Is there a complete gap above band 1 of a centred rectangular lattice with plane group cm?

An atom in the infinite continuum has H = −∇² + V with

V = 6 cos x sin y + 3 sin 2y.

The coordinates are the phases bᵢ·r of the conventional cell's reciprocal basis, so ∇² = ∂x² + 1.5∂y², with energies in units of ħ²b₁²/2m. Reciprocal vectors G = (h, j) have integer entries with h + j even, and |G|² = h² + 1.5j². Bound Δ = min E₂(k) − max E₁(k), over the whole Brillouin zone of the primitive cell.

Bounds are rounded outwards (lower ones down, upper ones up), and squared distances are rounded up. Percentages and bounds on Δ come from the printed numbers, unless marked “before rounding” or “by slope”.

Term by term V ≥ −(6×1 + 3×1) = −9, and subdividing the cell proves V ≥ v = −7.8. Treated as separate oscillators (uncertified), the wells give Δ ≈ 3.2.

well at (in units of π) | per primitive cell | V | curvatures κ | quanta √(2κ) | lowest level
(0, 5/3) | 1 | −7.79 | 5.20, 23.4 | 3.22, 6.84 | −2.76

Symmetry and time reversal leave 1/4 of the zone, a quadrilateral with corners Γ = (0, 0), (1, 0), (1, 1/6) and (0, 5/6), where |k|² ≤ 25/24. Plane waves up to a cutoff give upper bounds. On the rest H(k) ≥ d(G) = (|G| − |k|max)² − 7.8. If every d exceeds −0.3, subtracting Σ V|G⟩⟨G|V/(d + 0.3) over them (Schur) gives a lower matrix, whose levels below −0.3 are lower bounds at every k. Where a coarse search puts the edges, the two matrices give:

G² up to | waves | least d | E₁ at (1, 0) | E₂ at (1, 0)
6 | 9 | (√10 − 1.02)² − 7.8 ≈ −3.2 | ≤ −2.68, no lower bound | ≤ 0.18, no lower bound
16 | 23 | (√22 − 1.02)² − 7.8 ≈ 5.7 | [−3.311, −3.219] | [−0.85, −0.67]
38.5 | 51 | (√40 − 1.02)² − 7.8 ≈ 20.3 | [−3.24768, −3.24734] | [−0.73059, −0.72960]
74.5 | 99 | (√82.5 − 1.02)² − 7.8 ≈ 57.2 | [−3.24754, −3.24753] | [−0.73022, −0.73021]

With 99 waves, the symmetry points and corners show that Δ ≤ −0.73 + 3.25 = 2.52:

k | levels for V = 0 | E₁ | E₂
Γ | 0, 5/2 (×4) | [−3.31, −3.30] | [−0.44, −0.43]
(1/2, 1/2) | 5/8 (×2) | [−3.28, −3.27] | [−0.62, −0.61]
(1, 0) | 1 (×2) | [−3.25, −3.24] | [−0.74, −0.73]
(1, 1/6) | 25/24 (×3) | [−3.26, −3.25] | [−0.72, −0.71]

In between, use that H(k) − |k|² is affine in k. Cut the domain into six cells and freeze the lowest state of each centre. Its energy is at least E₁ and convex in k, so the corners prove E₁ ≤ −2.98:

corners | top Ritz value there
Γ, (1/2, 0), (1/2, 1/12) | −3.19, −3.24, −3.24
Γ, (1/2, 1/12), (1/2, 1/2) | −3.14, −3.23, −3.09
Γ, (1/2, 1/2), (0, 5/6) | −2.98, −3.15, −2.99
(1/2, 0), (1, 0), (1/2, 1/12) | −3.24, −3.12, −3.24
(1/2, 1/12), (1, 0), (1, 1/6) | −3.15, −3.20, −3.20
(1/2, 1/12), (1, 1/6), (1/2, 1/2) | −3.19, −3.12, −3.15

For E₂, cut the domain afresh, and in each cell add to the lower matrix a large multiple of the projector on the centre's lowest state. That has rank one, so the least eigenvalue μ is still at most E₂. For any point c, μ − |k − c|² is concave in k, so its least value at the corners bounds the whole cell. With rounded entries this gives E₂ ≥ −0.90:

corners | μ there | c | squared distance to c | least difference
Γ, (1/2, 0), (1/2, 1/12) | −0.53, −0.64, −0.64 | (0.36, 0.04) | 0.14, 0.03, 0.03 | −0.67
Γ, (1/2, 1/12), (1/2, 1/2) | −0.54, −0.64, −0.68 | (0.31, 0.31) | 0.25, 0.12, 0.10 | −0.79
Γ, (1/2, 1/2), (0, 5/6) | −0.47, −0.74, −0.74 | (0.11, 0.52) | 0.42, 0.16, 0.16 | −0.90
(1/2, 0), (1, 0), (1/2, 1/12) | −0.64, −0.85, −0.64 | (0.95, 0.01) | 0.21, 0.01, 0.22 | −0.86
(1/2, 1/12), (1, 0), (1, 1/6) | −0.73, −0.77, −0.75 | (0.79, 0.04) | 0.09, 0.05, 0.07 | −0.82
(1/2, 1/12), (1, 1/6), (1/2, 1/2) | −0.65, −0.83, −0.64 | (0.86, 0.26) | 0.18, 0.04, 0.22 | −0.87

Conversely, E₁ ≥ −3.24753752 at (1, 0) and E₂ ≤ −0.73021774 there too, so Δ ≤ 2.51731978. The slack is the distance to that, as a share of its size. Now bisect the worst cell repeatedly, each half keeping its parent's bound if that is better. Here the corner values and distances aren't rounded. For comparison, the last column uses only that √(E + 7.8) has slope at most 1 in k, with at least as many cells.

cells | max E₁ ≤ | min E₂ ≥ | Δ ≥ | slack | time | Δ ≥, by slope
2 + 2 | −2.77 | −1.38 | 1.39 | 45% | 35 ms | −4.01
6 + 6 | −2.98 | −0.89 | 2.09 | 17% | 0.1 s | −2.16
24 + 24 | −3.215 | −0.738 | 2.477 | 1.6% | 0.6 s | 0.38
100 + 100 | −3.24658 | −0.73022 | 2.51636 | 0.038% | 2.4 s | 1.63
400 + 100 | −3.24753737 | −0.73021800 | 2.51731937 | 1.6×10⁻⁵% | 4.4 s | 2.13

So 2.51731937 ≤ Δ ≤ 2.51731978, and the gap is complete. Before rounding, the cutoff's uncertainty in the two levels behind the upper bound makes up nearly all of this interval. Discarding the cells whose bounds rule them out puts the maximum within 0.0065 of (1, 0) and the minimum within 0.008 of (1, 0), up to symmetry. The oscillator estimate is about 1.3 times the gap.

The same proof at other depths gives:

V scaled by | max E₁ | min E₂ | Δ
0.25 | [0.31, 0.33] | [0.79, 0.81] | [0.46, 0.50]
0.5 | [−0.76, −0.74] | [0.55, 0.56] | [1.29, 1.32]
0.75 | [−1.96, −1.95] | [0.01, 0.02] | [1.96, 1.98]
1 | [−3.24753752, −3.24753737] | [−0.73021800, −0.73021774] | [2.51731937, 2.51731978]